Borromean windows of AAABB and its parts, in barrier-ringed wells

Particles move in the three-dimensional continuum at zero total momentum, with H = Σkᵢpᵢ² + gΣxᵢⱼ v(rᵢⱼ), p = −i∇ and v(r) = −exp(−r²) + 0.05 exp(−(r/4)²). Here k = ħ²/2m is 1 for A and 1/2 for B, and x is 0 for AA, 1 for AB and 0 for BB. Like particles are bosons. For AAB, ABB, AAAB, AABB and AAABB, numbered as written, bound the critical g above which H has negative spectrum. Which can be bound while none of their parts is?

Bounds are rounded outwards (lower ones down, upper ones up), which can only narrow a proved window. The table's ratios come from the printed bounds, and are also rounded outwards.

Counting nodes at zero energy shows that p² + gv first binds at g₀ ∈ [3.8762, 3.8763]. So a pair binds at g₀(kᵢ + kⱼ)/x, which is in [5.814, 5.815] for AB.
If the kinetic energy T is at least Σaᵢⱼpᵢⱼ², with each pᵢⱼ conjugate to rᵢⱼ, then H ≥ 0 for g ≤ g₀ min(a/x). The naive shares (kᵢ + kⱼ)/(number of bodies − 1) drop each pair's overall motion, and Hall and Post's (kᵢ + kⱼ)(mᵢ + mⱼ)/Σm do not. Better still, take a simplex with squared edges Dᵢⱼ, put (Dⱼₗ − Dᵢₗ)/2Dᵢⱼ of each spectator's pₗ into pᵢⱼ, match T whenever pᵢ = −pⱼ and the rest vanish, and tune D until a is nearly proportional to x. Shares and their equations are exact rationals, used unrounded, and decimals of a/x are rounded down. In the other direction, a trial state has negative energy above g = ⟨T⟩/⟨−Σxv⟩.

AAB. For AB, the naive a/x = 3/4 gives 2.907, and Hall and Post's 9/8 gives 4.360. Edges D₁₂ = 43 and D₁₃ = 26 give p₁₂ = (p₁ − p₂)/2 and p₁₃ = (p₁ − p₃)/2 − (17/52)p₂. Matching needs
a₁₂ + 1.3676 a₁₃ ≈ 2
(1/4) a₁₂ + 1.0300 a₁₃ ≈ 1.5
so T ≈ 0.01236 p₁₂² + 1.453 (p₁₃² + p₂₃²). Now a/x ≥ 1.453, and nothing binds up to 5.632.

ABB. For AB, the naive a/x = 3/4 gives 2.907, and Hall and Post's 9/10 gives 3.488. Edges D₁₂ = 17 and D₂₃ = 21 give p₁₂ = (p₁ − p₂)/2 + (2/17)p₃ and p₂₃ = (p₂ − p₃)/2. Matching needs
1.1462 a₁₂ + (1/4) a₂₃ ≈ 1.5
0.7630 a₁₂ + a₂₃ ≈ 1
so T ≈ 1.308 (p₁₂² + p₁₃²) + 0.001811 p₂₃². Now a/x ≥ 1.308, and nothing binds up to 5.070.

AAAB. For AB, the naive a/x = 1/2 gives 1.938, and Hall and Post's 9/10 gives 3.488. Edges D₁₂ = 67 and D₁₄ = 40 give p₁₂ = (p₁ − p₂)/2 and p₁₄ = (p₁ − p₄)/2 − (27/80)(p₂ + p₃). Matching needs
(3/2) a₁₂ + 1.4028 a₁₄ ≈ 2
(1/2) a₁₂ + 1.0528 a₁₄ ≈ 1.5
so T ≈ 0.001602 (p₁₂² + p₁₃² + p₂₃²) + 1.424 (p₁₄² + p₂₄² + p₃₄²). Now a/x ≥ 1.423, and nothing binds up to 5.515.

AABB. For AB, the naive a/x = 1/2 gives 1.938, and Hall and Post's 3/4 gives 2.907. Edges D₁₂ = 71, D₁₃ = 52 and D₃₄ = 50 give p₁₂ = (p₁ − p₂)/2, p₁₃ = (p₁ − p₃)/2 − (19/104)p₂ − (1/52)p₄ and p₃₄ = (p₃ − p₄)/2. Matching needs
a₁₂ + 1.8643 a₁₃ ≈ 2
(1/4) a₁₂ + 1.3970 a₁₃ + (1/4) a₃₄ ≈ 1.5
0.9246 a₁₃ + a₃₄ ≈ 1
so T ≈ 0.001982 p₁₂² + 1.072 (p₁₃² + p₁₄² + p₂₃² + p₂₄²) + 0.009116 p₃₄². Now a/x ≥ 1.071, and nothing binds up to 4.151.

AAABB. For AB, the naive a/x = 3/8 gives 1.453, and Hall and Post's 9/14 gives 2.491. Edges D₁₂ = 83, D₁₄ = 58 and D₄₅ = 48 give p₁₂ = (p₁ − p₂)/2, p₁₄ = (p₁ − p₄)/2 − (25/116)(p₂ + p₃) − (5/58)p₅ and p₄₅ = (p₄ − p₅)/2. Matching needs
(3/2) a₁₂ + 2.0479 a₁₄ ≈ 2
(1/2) a₁₂ + 1.5389 a₁₄ + (1/4) a₄₅ ≈ 1.5
1.0273 a₁₄ + a₄₅ ≈ 1
so T ≈ 0.004876 (p₁₂² + p₁₃² + p₂₃²) + 0.9731 (p₁₄² + p₁₅² + p₂₄² + p₂₅² + p₃₄² + p₃₅²) + 0.0003306 p₄₅². Now a/x ≥ 0.9730, and nothing binds up to 3.771.

Sums of correlated Gaussians (their number and time in brackets) give upper bounds. The last column is the critical g relative to the g at which one of the cluster's pairs first binds, so it is at most 1.
cluster | critical g ≥ | ≤, small basis | ≤, large basis | ratio
AAB | 5.632 | 5.787 (8, 0.1 s) | 5.775 (32, 1.1 s) | [0.968, 0.994]
ABB | 5.070 | 5.394 (8, 0.1 s) | 5.391 (32, 1.1 s) | [0.871, 0.928]
AAAB | 5.515 | 5.738 (6, 0.2 s) | 5.712 (28, 3.3 s) | [0.948, 0.983]
AABB | 4.151 | 4.605 (10, 0.5 s) | 4.604 (48, 8.1 s) | [0.713, 0.792]
AAABB | 3.771 | 4.220 (6, 0.9 s) | 4.216 (28, 16 s) | [0.648, 0.726]
AAB is bound with no bound part for 5.775 < g ≤ 5.814. ABB is bound with no bound part for 5.391 < g ≤ 5.814. AAAB has negative spectrum before any pair does, but AAB is only excluded up to 5.632, so which of them binds first is undecided. AABB is bound with no bound part for 4.604 < g ≤ 5.070. AAABB has negative spectrum before any pair does, but AABB is only excluded up to 4.151, so which of them binds first is undecided.